Free energy of the Blume–Emery–Griffiths model on the square lattice with two types of bond

The infinite square lattice has a site at each integer (x,y). Sites that differ by (1,0) share a bond of type 1, and those that differ by (0,1) share a bond of type 2. Each site has a spin σ = +1, 0 or −1. The Boltzmann weight has a factor (1/6)^(σᵢσⱼ) for each bond of type 1, (3/4)^(σᵢσⱼ) for each bond of type 2 and (2/3)^(σᵢ²σⱼ²) for each bond. Bound κ = lim Z^(1/N), where Z sums these weights on a rectangle of N sites with free boundaries. The free energy per site is −kT ln κ.

Bounds are rounded outwards (lower ones down, upper ones up), and the gaps between them come from the printed numbers.

Let λₙ and μₙ be the growth factors of Z per row on an open strip and on a cylinder, with rows of n sites along y. Building Z column by column instead uses a matrix S that is symmetric, because the weights are mirror symmetric. Rayleigh's principle for S, with half of a strip as trial vector, gives κ^(n−m) ≥ λₙ/λₘ for odd m < n, and tr Sⁿ gives κⁿ ≤ μₙ for even n (Calkin–Wilf).

Each growth factor is the top eigenvalue of a transfer matrix T. Rows equivalent under spatial symmetry or exchanging + with − form one class. Entry (i, j) sums the weights of all rows of class j that can follow one of class i.

Strip of 1, on +, 0: 9T = [37 9; 18 9], so λ₁ = (23 + √358)/9 ≈ 4.6579.
Strip of 2, on ++, +0, +−, 00: 1458T = [11673 11988 1152 1458; 2997 8910 5328 1458; 648 11988 20752 1458; 1458 5832 2592 1458] maps (17, 16, 40, 9) to (449451, 419751, 1046026, 234900), so 234900/9 ≤ 1458λ₂ ≤ 449451/17. Numerically, λ₂ ≈ 17.963.
Cylinder of 2, joined both ways round, on ++, +0, +−, 00: 26244T = [105057 215784 18432 26244; 26973 160380 85248 26244; 5832 215784 332032 26244; 13122 104976 41472 26244] maps (14, 16, 42, 9) to (5933682, 6760314, 17715732, 3841344), so 17715732/42 ≤ 26244μ₂ ≤ 3841344/9. Numerically, μ₂ ≈ 16.085.

Each eigenvalue lies between a Rayleigh quotient and the largest ratio (Tv)ᵢ/vᵢ of a positive vector (Collatz–Wielandt), and what follows uses those enclosures unrounded, or the exact values. The table takes the best m, and gives the least gap so far in ln κ over the estimated entropy, Δ ≈ 0.40 per site.
n | m | κ ≥ | κ ≤ | gap/Δ | time
2 | 1 | 3.8564 | 4.0107 | 9.8% | <0.01 s
3 | 1 | 3.8781 | – | 8.4% | <0.01 s
4 | 3 | 3.9117 | 3.9479 | 2.3% | <0.01 s
5 | 3 | 3.9158 | – | 2.0% | <0.01 s
6 | 5 | 3.9257 | 3.9405 | 0.94% | <0.01 s
7 | 5 | 3.9277 | – | 0.81% | <0.01 s
8 | 7 | 3.9324 | 3.9389 | 0.41% | 0.1 s
9 | 7 | 3.9334 | – | 0.35% | 0.1 s
10 | 9 | 3.9356 | 3.9385 | 0.18% | 1 s
11 | 9 | 3.9360 | – | 0.16% | 1 s
12 | 11 | 3.9371 | 3.9384 | 0.083% | 16 s

Parity matters here: μ₃^(1/3) = 3.724 is below κ. The trial vector may also weight the states +, 0, − along each side of the strip: (1, 0, 1) lifts √(λ₅/λ₃) from 3.9158 to 3.9354. Strips and cylinders with rows along x give 3.882 ≤ κ ≤ 3.968 up to n = 8.

Altogether 1.37044 ≤ ln κ ≤ 1.37078. With all weights raised to the powers 1 ∓ 0.05, μ₁₂ gives κ ≤ 3.7568 and κ ≤ 4.1395. As ln κ is convex in that power, chords to κ ≥ 3.9371 bound its slope, the mean log weight per site: 0.937 ≤ ⟨ln w⟩ ≤ 1.003. So the entropy has 0.367 ≤ ln κ − ⟨ln w⟩ ≤ 0.434.